A rational local energy for a well with exponential walls

(a) A particle on the line has H = −d²/dx² + V with V = e^(−3x) + (1/4)e^(2x) (ħ²/2m = 1). E₀ is its lowest energy. Bound E₀ by Barta's inequality, with a polynomial factor in the positive function, and by a trial state.
(b) As in (a), with V = 2e^(−3x) + (1/4)e^(2x).
(c) As in (a), with V = 4e^(−3x) + (1/4)e^(2x).

Bounds are rounded outwards (lower ones down, upper ones up). Gaps and percentages come from the rounded numbers as printed.

(a) Put y = e^(−x) > 0, so that y′ = −y and V = y³ + 1/(4y²).

If ψ > 0 and U = Hψ/ψ, the energy of any gψ is ∫ψ²(g′² + Ug²), so E₀ ≥ inf U.

Take ψ = φ = y^(6/5) e^(−11y/5). Then
  ψ′/φ = 11y/5 − 6/5
  ψ″/φ = 121y²/25 − 187y/25 + 36/25
  U = y³ − 121y²/25 + 187y/25 − 36/25 + 1/(4y²)
  y²(U − 17/8) = y⁵ − 121y⁴/25 + 187y³/25 − 713y²/200 + 1/4 = (y − 2)²[y(y − 1/2)² + (9/64)(y − 2/3)² + 3y²/200] + 7y⁴/1600 + y³/25 ≥ 0
so E₀ ≥ 17/8 > 2.12.

Take ψ = (1 − 7y/12 + y²/3)φ with φ = y^(25/12) e^(−37y/12). It is positive, as y²/3 − 7y/12 + 1 = (1/3)(y − 7/8)² + 143/192. Then
  ψ′/φ = 37y³/36 − 455y²/144 + 703y/144 − 25/12
  ψ″/φ = 1369y⁴/432 − 8621y³/576 + 8051y²/288 − 37111y/1728 + 625/144
  U = (y⁵/3 − 1621y⁴/432 + 9197y³/576 − 8051y²/288 + 37111y/1728 − 613/144 − 7/(48y) + 1/(4y²))/(1 − 7y/12 + y²/3)
  y²(4y² − 7y + 12)(U − 19/8) = 4y⁷ − 1621y⁶/36 + 9197y⁵/48 − 8279y⁴/24 + 39505y³/144 − 955y²/12 − 7y/4 + 3 = (y − 6/5)²[y(y − 2/5)²[4(y − 17/4)² + 319y/180 + 91/45] + (69737/6000)(y − 5/12)² + 709y/12000 + 2263/34560] + 443y⁵/3600 + 12163y⁴/18000 ≥ 0
so E₀ ≥ 19/8 > 2.37.

Upper bound. The mean energy of any trial state is at least E₀. Take ψ = φ = y^(5/2) e^(−7y/2), so that ψ′/φ = 7y/2 − 5/2. Averaging over the normalized φ², ⟨yⁿ⁺¹⟩/⟨yⁿ⟩ = (n + 5)/7, so ⟨1/y²⟩ = 49/12, ⟨y⟩ = 5/7, ⟨y²⟩ = 30/49 and ⟨y³⟩ = 30/49. Then
  kinetic = ⟨49y²/4 − 35y/2 + 25/4⟩ = 15/2 − 25/2 + 25/4 = 5/4
  potential = ⟨y³ + 1/(4y²)⟩ = 30/49 + 49/48 = 3841/2352
and E₀ ≤ 5/4 + 3841/2352 = 6781/2352 < 2.89.

So 2.37 ≤ E₀ ≤ 2.89, a gap of 27% of the zero-point energy (1.91). Numerically (uncertified) E₀ ≈ 2.762. On the same scale the lower bounds 2.12 and 2.37 miss it by 34% and 21%, and the upper by 6.7%.

(b) Put y = e^(−x) > 0, so that y′ = −y and V = 2y³ + 1/(4y²).

Take ψ = φ = y^(5/4) e^(−11y/4). Then
  ψ′/φ = 11y/4 − 5/4
  ψ″/φ = 121y²/16 − 77y/8 + 25/16
  U = 2y³ − 121y²/16 + 77y/8 − 25/16 + 1/(4y²)
  y²(U − 5/2) = 2y⁵ − 121y⁴/16 + 77y³/8 − 65y²/16 + 1/4 = (y − 1/2)²[(y − 3/2)²(2y + 5/16) + y²/8 + 3/16] + 7/256 ≥ 0
so E₀ ≥ 5/2 = 2.5.

Take ψ = (1 − 5y/8 + y²/2)φ with φ = y^(9/4) e^(−4y). It is positive, as y²/2 − 5y/8 + 1 = (1/2)(y − 5/8)² + 103/128. Then
  ψ′/φ = 2y³ − 37y²/8 + 193y/32 − 9/4
  ψ″/φ = 8y⁴ − 29y³ + 1401y²/32 − 3661y/128 + 81/16
  U = (y⁵ − 37y⁴/4 + 31y³ − 1401y²/32 + 3661y/128 − 79/16 − 5/(32y) + 1/(4y²))/(1 − 5y/8 + y²/2)
  y²(4y² − 5y + 8)(U − 23/8) = 8y⁷ − 74y⁶ + 248y⁵ − 1447y⁴/4 + 3891y³/16 − 125y²/2 − 5y/4 + 2 = (y − 1)²[(y − 2/5)²[8y(y − 10/3)² + (26/15)(y − 8/3)² + 31y/720 + 47/270] + 19y³/100 + 253y²/500] + 25y⁵/16 + y⁴/8 ≥ 0
so E₀ ≥ 23/8 > 2.87.

Upper bound. Take ψ = φ = y³ e^(−5y), so that ψ′/φ = 5y − 3. Averaging over the normalized φ², ⟨yⁿ⁺¹⟩/⟨yⁿ⟩ = (n + 6)/10, so ⟨1/y²⟩ = 5, ⟨y⟩ = 3/5, ⟨y²⟩ = 21/50 and ⟨y³⟩ = 42/125. Then
  kinetic = ⟨25y² − 30y + 9⟩ = 21/2 − 18 + 9 = 3/2
  potential = ⟨2y³ + 1/(4y²)⟩ = 84/125 + 5/4 = 961/500
and E₀ ≤ 3/2 + 961/500 = 1711/500 < 3.43.

So 2.87 ≤ E₀ ≤ 3.43, a gap of 26% of the zero-point energy (2.15). Numerically (uncertified) E₀ ≈ 3.278. On the same scale the lower bounds 2.50 and 2.87 miss it by 36% and 19%, and the upper by 7.1%.

(c) Put y = e^(−x) > 0, so that y′ = −y and V = 4y³ + 1/(4y²).

Take ψ = φ = y² e^(−4y). Then
  ψ′/φ = 4y − 2
  ψ″/φ = 16y² − 20y + 4
  U = 4y³ − 16y² + 20y − 4 + 1/(4y²)
  y²(U − 25/8) = 4y⁵ − 16y⁴ + 20y³ − 57y²/8 + 1/4 = (y − 1/3)²[(y − 17/10)²(4y + 4/15) + y/75 + 361/3500] + (4489/7560)(y − 34/67)² ≥ 0
so E₀ ≥ 25/8 > 3.12.

Take ψ = (1 − 17y/20 + 7y²/10)φ with φ = y^(13/5) e^(−26y/5). It is positive, as 7y²/10 − 17y/20 + 1 = (7/10)(y − 17/28)² + 831/1120. Then
  ψ′/φ = 91y³/25 − 191y²/25 + 413y/50 − 13/5
  ψ″/φ = 2366y⁴/125 − 7514y³/125 + 9762y²/125 − 5407y/125 + 169/25
  U = (14y⁵/5 − 2791y⁴/125 + 8014y³/125 − 9762y²/125 + 5407y/125 − 1317/200 − 17/(80y) + 1/(4y²))/(1 − 17y/20 + 7y²/10)
  y²(14y² − 17y + 20)(U − 107/30) = 56y⁷ − 11164y⁶/25 + 32056y⁵/25 − 120889y⁴/75 + 138863y³/150 − 6091y²/30 − 17y/4 + 5 = (y − 5/6)²[(y − 1/3)²[56y(y − 17/6)² + (36/25)(y − 110/27)² + 112666/10125] + 16(y − 9/20)² + 2689y/10125 + 2063/30375] + 1558y⁴/3375 + 14y³/225 ≥ 0
so E₀ ≥ 107/30 > 3.56.

Upper bound. Take ψ = φ = y³ e^(−16y/3), so that ψ′/φ = 16y/3 − 3. Averaging over the normalized φ², ⟨yⁿ⁺¹⟩/⟨yⁿ⟩ = 3(n + 6)/32, so ⟨1/y²⟩ = 256/45, ⟨y⟩ = 9/16, ⟨y²⟩ = 189/512 and ⟨y³⟩ = 567/2048. Then
  kinetic = ⟨256y²/9 − 32y + 9⟩ = 21/2 − 18 + 9 = 3/2
  potential = ⟨4y³ + 1/(4y²)⟩ = 567/512 + 64/45 = 58283/23040
and E₀ ≤ 3/2 + 58283/23040 = 92843/23040 < 4.03.

So 3.56 ≤ E₀ ≤ 4.03, a gap of 19% of the zero-point energy (2.43). Numerically (uncertified) E₀ ≈ 3.915. On the same scale the lower bounds 3.12 and 3.56 miss it by 33% and 15%, and the upper by 4.7%.